Random pinning in a harmonic body-centred tetragonal lattice: the zero-point energy

Atoms of mass 1 on the infinite body-centred tetragonal lattice (square layers, each site above the centre of a square) have one displacement x each. A site has 4 in-plane bonds and 8 interlayer bonds. A bond costs ½K(x_i − x_j)², with K = 1 (in-plane) and 3 (interlayer), and each site has a tether x². Independently, with probability 2/3, each tether has its stiffness multiplied by 4.
Bound the quantum ground-state energy per atom, e, with ħ = 1.

Bounds and ranges, including those in percent, are rounded outwards (lower ends down, upper ends up). Gaps and other percentages come from the printed bounds.

Let ξ = 1 or 4 be the factor on a tether's stiffness, so that ξ_k = ⟨ξᵏ⟩ = 3, 11, 43, 171. With D the force-constant matrix in mass-weighted coordinates, e = ½ tr √D per atom. This is 2.701955 to 2.701956 if every ξ = 1, and 2.974099 to 2.974100 if every ξ = 4. It is jointly concave in the ξ's and, as a trace norm, jointly convex in their square roots. By Jensen's inequality, the uniform crystal with ξ = 3 gives e ≤ 2.8868, and that with ξ = 25/9 = ⟨√ξ⟩² gives e ≥ 2.8668. Raising one ξ lowers D^(−1/2), and with it the slope of e in any other, so e is also concave in the probability. Two pure domains thus give e ≥ 1/3 × 2.701955 + 2/3 × 2.974099 ≥ 2.8833.

At most μ₀ = 1 mode per atom can have ω > 0. The moments μ_k = tr Dᵏ per atom are sums over closed walks on the atoms. Staying has the weight (28 + 2ξ)/m, and stepping along a bond −K/m. Using one tether j times brings a factor ξ_j:
μ₁ = 28 + 2ξ₁ = 34
μ₂ = 860 + 112ξ₁ + 4ξ₂ = 1240
μ₃ = 27904 + 5160ξ₁ + 336ξ₂ + 8ξ₃ = 47424
μ₄ = 943900 + 223232ξ₁ + 20032ξ₂ + 608ξ₁² + 896ξ₃ + 16ξ₄ = 1880684

Now 2e sums ω over the modes, and μ_k sums ω²ᵏ. By Hölder's inequality, e ≤ ½√(μ₀μ₁) ≤ 2.9155 and e ≥ ½√(μ₁³/μ₂) ≥ 2.8149. Polynomials that are nonnegative for ω ≥ 0 and have no odd power beyond ω, summed over the modes, do better:
(ω − 5)²(ω − 6)²(ω² + 22ω + 151) = ω⁶ − 152ω⁴ + 13711ω² − 79860ω + 135900 ≥ 0, so 159720e ≤ 135900μ₀ + 13711μ₁ − 152μ₂ + μ₃, or e ≤ 2.8865.
ω(ω − 6)⁴(ω³ + 24ω² + 208.8ω + 691.2) = ω⁸ − 151.2ω⁶ + 9072ω⁴ − 326592ω² + 895795.2ω ≥ 0, so 1791590.4e ≥ 326592μ₁ − 9072μ₂ + 151.2μ₃ − μ₄, or e ≥ 2.8715.

Such polynomials with n double roots need the moments up to μ_2n, and the best roots are Gauss nodes. The moments are exact, from an expansion in the fluctuations of ξ with the listed number of terms.
n | μ_2n/μ_(2n−1) | terms | e ≥ | e ≤ | gap/upper bound | seconds from n − 1 to n
2 | 39.7 | 80 | 2.8743 | 2.8859 | 0.40% | 0.003
3 | 41.9 | 412 | 2.88202 | 2.88403 | 0.070% | 0.009
4 | 43.8 | 2084 | 2.88339 | 2.88381 | 0.015% | 0.02
5 | 45.4 | 10228 | 2.883680 | 2.883775 | 0.0033% | 0.1
6 | 46.8 | 49476 | 2.883747 | 2.883769 | 0.00076% | 0.3
7 | 47.9 | 236704 | 2.883762 | 2.883768 | 0.00021% | 2
In all, 2.883762 ≤ e ≤ 2.883768.

The random mixture lies 0.013% to 0.014% above two pure domains. At other probabilities, with n = 7:
probability | μ₁ | μ₂ | e ≥ | e ≤ | excess over domains
0.1 | 30.6 | 1015.6 | 2.729304 | 2.729348 | 0.004% to 0.007%
0.25 | 31.5 | 1075 | 2.770318 | 2.770345 | 0.011% to 0.013%
0.5 | 33 | 1174 | 2.838462 | 2.838473 | 0.015% to 0.016%
0.75 | 34.5 | 1273 | 2.906378 | 2.906382 | 0.010% to 0.011%
0.9 | 35.4 | 1332.4 | 2.947032 | 2.947035 | 0.004% to 0.006%